Bounds on the magnetization curve of the mixed-spin (1, 1/2) Heisenberg antiferromagnet on a modulated body-centred cubic lattice, J = (1, 3/4, 1/2)

Spins 1 (A and D sites) and 1/2 (B and C sites) sit on an infinite body-centred cubic lattice with a periodic pattern of couplings. Its 3D cell has six sites (A1, A2, B, C1, C2, D), and B(1,0,0) is B shifted by (1,0,0) cells. Each cell's 24 bonds form three symmetry classes:
class 1, J₁ = 1: A1–B, A1–B(1,0,0), A1–B(0,1,0), A1–B(1,1,0), A2–B, A2–B(1,0,0), A2–B(0,1,0), A2–B(1,1,0) (making sheets)
class 2, J₂ = 3/4: A1–C1, A1–C1(−1,0,0), A1–C1(0,−1,0), A1–C1(−1,−1,0), A2–C2(0,0,−1), A2–C2(−1,0,−1), A2–C2(0,−1,−1), A2–C2(−1,−1,−1) (making sheets)
class 3, J₃ = 1/2: C1–D, C1–D(−1,0,0), C1–D(0,−1,0), C1–D(−1,−1,0), C2–D, C2–D(−1,0,0), C2–D(0,−1,0), C2–D(−1,−1,0) (making sheets)
H = Σ J Sᵢ·Sⱼ − h Σ Sᶻᵢ counts each bond once, with ħ = 1. Bound the ground-state energy per site e at every h ≥ 0, and the field h* at which all spins become polarized.

Decimal bounds and ranges are rounded outwards (lower ends down, upper ends up). Gaps come from the rounded bounds.

Let c₁, c₂, c₃ be the mean of ⟨S·S⟩ over each class, and m that of ⟨Sᶻ⟩, which by site letter is m = (1/3)m(A) + (1/6)m(B) + (1/3)m(C) + (1/6)m(D). Then e = (4/3)c₁ + c₂ + (2/3)c₃ − hm. A piece with total spin T has Tᶻ ≤ T, so any rising line under its levels, plotted against T, is an operator inequality in Tᶻ. Averaged over the piece's symmetry copies, it holds for these means in any state. S₁, S₂, … are a piece's spins as listed, and a sum of spins shares its letter with its quantum number.

The bond B–A1 has levels −1, 1/2 at T = 1/2, 3/2, so c₁ ≥ max[−1, (3/2)m(A) + (3/2)m(B) − 7/4].
The bond C1–A1 likewise gives c₂ ≥ max[−1, (3/2)m(A) + (3/2)m(C) − 7/4].
The bond C1–D likewise gives c₃ ≥ max[−1, (3/2)m(C) + (3/2)m(D) − 7/4].
(a) On the eight-arm star {B, A1, A2, A1(−1,0,0), A1(0,−1,0), A2(−1,0,0), A2(0,−1,0), A1(−1,−1,0), A2(−1,−1,0)}, K = S₂+…+S₉ and T = S₁+K give S₁·K = (1/2)T(T+1) − (1/2)K(K+1) − 3/8. Its lowest level for each T is −1, −3/2, −2, −5/2, −3, −7/2, −4, −9/2, 4 at T = 1/2, 3/2, 5/2, 7/2, 9/2, 11/2, 13/2, 15/2, 17/2, and Tᶻ averages to 8m(A) + m(B). So
  8c₁ ≥ max[−9/2, 68m(A) + (17/2)m(B) − 273/4].
(b) The eight-arm star {C1, A1, D, A1(1,0,0), A1(0,1,0), D(−1,0,0), D(0,−1,0), A1(1,1,0), D(−1,−1,0)} has the levels of (a), and Tᶻ averages to 4m(A) + m(C) + 4m(D). So
  4c₂ + 4c₃ ≥ max[−9/2, 34m(A) + (17/2)m(C) + 34m(D) − 273/4].
(c) On the complete bipartite graph of 2 + 3 sites {A1, A1(1,0,0), C1, B(1,0,0), C1(0,−1,0)}, K = S₁+S₂, L = S₃+S₄+S₅ and T = K+L give K·L = (1/2)T(T+1) − (1/2)L(L+1) − (1/2)K(K+1). Its lowest level for each T is −9/2, −3, −1/2, 3 at T = 1/2, 3/2, 5/2, 7/2, and Tᶻ averages to 2m(A) + m(B) + 2m(C). So
  2c₁ + 4c₂ ≥ max[−9/2, 3m(A) + (3/2)m(B) + 3m(C) − 21/4, 5m(A) + (5/2)m(B) + 5m(C) − 27/4, 7m(A) + (7/2)m(B) + 7m(C) − 37/4].
(d) On the complete bipartite graph of 2 + 4 sites {B, B(1,0,0), A1, A2, A1(0,−1,0), A2(0,−1,0)}, K = S₁+S₂, L = S₃+S₄+S₅+S₆ and T = K+L give K·L = (1/2)T(T+1) − (1/2)L(L+1) − (1/2)K(K+1). Its lowest level for each T is −2, −3, −4, −5, −1, 4 at T = 0, 1, 2, 3, 4, 5, and Tᶻ averages to 4m(A) + 2m(B). So
  8c₁ ≥ max[−5, 16m(A) + 8m(B) − 17, 20m(A) + 10m(B) − 21].

Minimizing e under these, with c₁ ≤ 1/2, c₂ ≤ 1/2, c₃ ≤ 1/2, |m(A)| ≤ 1, |m(B)| ≤ 1/2, |m(C)| ≤ 1/2 and |m(D)| ≤ 1, gives a broken line:
h | optimal c₁, c₂, c₃ | optimal m(A), m(B), m(C), m(D) | e ≥
0 to 3/4 | −9/16, −27/32, −9/32 | 25/48, −1/2, −1/48, 1 | −57/32 − (1/4)h
3/4 to 3 | −9/16, −113/192, −103/192 | 1063/1152, −163/576, −55/288, 1 | −977/576 − (157/432)h
3 to 6 | −9/16, −15/32, −21/32 | 85/96, −5/24, −1/32, 73/96 | −53/32 − (217/576)h
6 to 27/4 | −9/16, −15/32, −19/64 | 85/96, −5/24, −1/32, 1 | −17/12 − (5/12)h
27/4 to 33/4 | −9/16, 5/32, 29/64 | 77/96, −1/24, 15/32, 1 | −7/24 − (7/12)h
33/4 to 41/4 | −9/16, 27/128, 1/2 | 155/192, −5/96, 1/2, 1 | −79/384 − (19/32)h
41/4 to 23/2 | −1/8, 3/8, 1/2 | 11/12, 1/6, 1/2, 1 | 13/24 − (2/3)h
above 23/2 | 1/2, 1/2, 1/2 | 1, 1/2, 1/2, 1 | 3/2 − (3/4)h
As e is concave in h, and its slope is at least −3/4, only the corners need proof, each by a positive combination of the inequalities. For example:
  h = 0: e = (7/6)c₁ + (2/3)(c₂ + c₃) + (1/6)(c₁ + 2c₂) ≥ −21/32 − 3/4 − 3/8 = −57/32
  h = 27/4: e = (1/8)(−m(D)) + (1/3)(2c₃ − 3m(C) − 3m(D)) + (1/3)c₁ + (1/8)(4c₁ + 8c₂ − 10m(A) − 5m(B) − 10m(C)) + (1/2)(c₁ − 2m(A) − m(B)) ≥ −1/8 − 7/6 − 3/16 − 27/16 − 17/16 = −203/48
  h = 23/2: e = (4/3)(−m(C)) + (11/12)(−m(D)) + (1/2)(2c₁ − 3m(A) − 3m(B)) + (1/2)(2c₂ − 3m(A) − 3m(C)) + (1/3)(2c₃ − 3m(C) − 3m(D)) + (1/12)(4c₁ − 10m(A) − 5m(B)) ≥ −2/3 − 11/12 − 7/4 − 7/4 − 7/6 − 7/8 = −57/8

Trial states give upper bounds. In the cone state the spins have azimuth 0° at A1, 0° at A2, 180° at B, 180° at C1, 180° at C2, 0° at D in every cell, and one polar angle θ. So e ≤ −(3/2) sin²θ + (3/2) cos²θ − (3/4)h cos θ, which is least at cos θ = (1/8)h, up to 1.
State 1 has A1, A2 and D down and the rest up: c₁ = −1/2, c₂ = −1/2, c₃ = −1/2 and m = −1/4, so e ≤ −3/2 + (1/4)h.
State 2 has B, C1 and C2 down and the rest up: c₁ = −1/2, c₂ = −1/2, c₃ = −1/2 and m = 1/4, so e ≤ −3/2 − (1/4)h.
State 3 has B down and the rest up: c₁ = −1/2, c₂ = 1/2, c₃ = 1/2 and m = 7/12, so e ≤ 1/6 − (7/12)h.
State 4 has all spins up: c₁ = 1/2, c₂ = 1/2, c₃ = 1/2 and m = 3/4, so e ≤ 3/2 − (3/4)h.

The pieces are added one at a time below. Gaps are relative to 1.500, the size of the trial energy at h = 0. The last column is what the inequalities allow once e is at most the trial energy, before that is rounded.
h | e ≥ from bonds | with (a) | with (b) | with (c) | with (d) | e ≤ | gap | m over its saturated value
0 | −3.000 | −2.417 | −1.834 | −1.782 | −1.782 | −1.500 (state 1) | 19% | ≤ 0.54
2 | −3.500 | −3.014 | −2.625 | −2.448 | −2.424 | −2.000 (state 2) | 28% | 0.14 to 0.63
4 | −4.000 | −3.612 | −3.417 | −3.226 | −3.164 | −2.500 (state 2) | 44% | 0.23 to 0.81
6 | −4.500 | −4.209 | −4.209 | −4.011 | −3.917 | −3.333 (state 3) | 39% | 0.34 to 0.92
8 | −5.334 | −5.091 | −5.091 | −4.996 | −4.959 | −4.500 (state 4) | 31% | 0.46 to 1.00
10 | −6.334 | −6.230 | −6.230 | −6.230 | −6.144 | −6.000 (state 4) | 9.6% | 0.72 to 1.00

Above h = 23/2 the lower bound equals the polarized state's energy, so h* ≤ 23/2. The cone is lower than that state up to h = 8. Small tilts εu, with u = −2, −2, 6, 1, 1, 0 on A1, A2, B, C1, C2, D, do better. As Σ(uᵢ − uⱼ)² is 512, 72 and 8 by class, they change a cell's energy by ε²/2 times hΣSᵢuᵢ² − ΣJSᵢSⱼ(uᵢ − uⱼ)² = 27h − 285, which is negative for h < 95/9. So 10.555 ≤ h* ≤ 11.500.